A one-dimensional complex ABC with contact forces

The real line holds one particle A of mass 1 and charge −1, one particle B of mass 5 and charge −1 and one particle C of mass 5 and charge 3. H = Σpᵢ²/2mᵢ + Σgᵢⱼδ(xᵢ − xⱼ) over three pairs (ħ = 1), with the charges' products g(AB) = 1, g(AC) = −3 and g(BC) = −3. Is ABC stable, and where is the bottom E of its spectrum?

Decimal bounds, including those on the margin of stability, are rounded outwards (lower ones down, upper ones up). Percentages come from the printed bounds.

A pair of reduced mass μ has the cusp exp(−κ|x|), with κ = −μg: κ(AB) = −1 × 5/6 = −5/6, κ(AC) = 3 × 5/6 = 5/2 and κ(BC) = 3 × 5/2 = 15/2. So AC is bound at −½ × 5/2 × 3 = −15/4 and BC is bound at −½ × 15/2 × 3 = −45/4.

Hall–Post: the internal kinetic energy is the sum of the pairs' relative ones with weights (mᵢ + mⱼ)/11, and each weight divides that pair's energy. Dropping the AB repulsion leaves E ≥ −(15/4)/(6/11) − (45/4)/(10/11) = −77/4 = −19.2500.

Barta: E is at least the least Hψ/ψ of any positive ψ. The product ψ of the three cusps cancels every δ, and decays in each gap at the rate a = Σκ of the pairs spanning it. With vᵢ = −∂ᵢ ln ψ/mᵢ, the three orderings up to reflection have
ordering | a | v | Hψ/ψ = −Σ½mv² | probability
ABC | 5/3, 10 | −5/3, −5/3, 2 | −25/18 − 125/18 − 10 = −55/3 | 4/11
ACB | 5/3, 20/3 | −5/3, −1, 4/3 | −25/18 − 5/2 − 40/9 = −25/3 | 6/11
BAC | 20/3, 10 | −4/3, −10/3, 2 | −40/9 − 50/9 − 10 = −20 | 1/11
The least value, in BAC, proves E ≥ −20. The probabilities go as 1/Πa, and averaging gives E ≤ −430/33 ≤ −13.0303.

The v need not be a gradient. Squaring ∂ᵢ + mᵢvᵢ proves E ≥ −max Σ½mv² whenever the separation speeds of two neighbours, before and after their exchange, add up to at least −2g: −2 for AB, 6 for AC and 6 for BC. The optimum rounds to this, with v reversed and negated in mirror images.
ordering | v | Σ½mv²
ABC | −1.55, −1.41, 1.73 | 13.65375
ACB | −2.47, −1.18, 1.68 | 13.58745
BAC | −0.97, −3.11, 1.6 | 13.5883
In ACB, for instance, AC has 1.29 + 4.71 = 6 with CAB and CB has 2.86 + 3.14 = 6 with ABC. Hence E ≥ −13.65375.

For an upper bound, let the rate in a gap depend freely on the two groups that it separates: a = 2 for A–BC, 7.4 for B–AC and 9.4 for C–AB.
ordering | probability | v | Σ½mv² | contacts Σga
ABC | 0.3936 | −2, −1.48, 1.88 | 16.31 | 2 − 28.2 = −26.2
ACB | 0.5000 | −2, −1.08, 1.48 | 10.39 | −6 − 22.2 = −28.2
BAC | 0.1064 | −1.48, −2, 1.88 | 16.31 | 7.4 − 28.2 = −20.8
The unrounded entries give E ≤ −13.2735, and sums of 3, 8 and 24 such functions give −13.3351, −13.3929 and −13.4059 (0.64 s).

Against E ≤ −13.4059, relative gaps are 44% for Hall–Post, 49% for Barta and 1.6% for the unrounded v, whose bound is −13.6158 (7 ms). Dropping the AB repulsion lowers that to −15.248. Uncertified, the optimum's multipliers (and the trial state) give probability 0.438 (0.476) to ACB, 0.427 (0.414) to ABC and 0.135 (0.110) to BAC, while ⟨δ⟩ is 1.32 (1.47) for AB, 2.17 (2.04) for AC and 7.35 (7.39) for BC.

Thresholds are −45/4 for A + BC, −15/4 for B + AC and 0 for C + AB. So ABC is stable, by at least 2.1559 and at most 2.3658, against A + BC.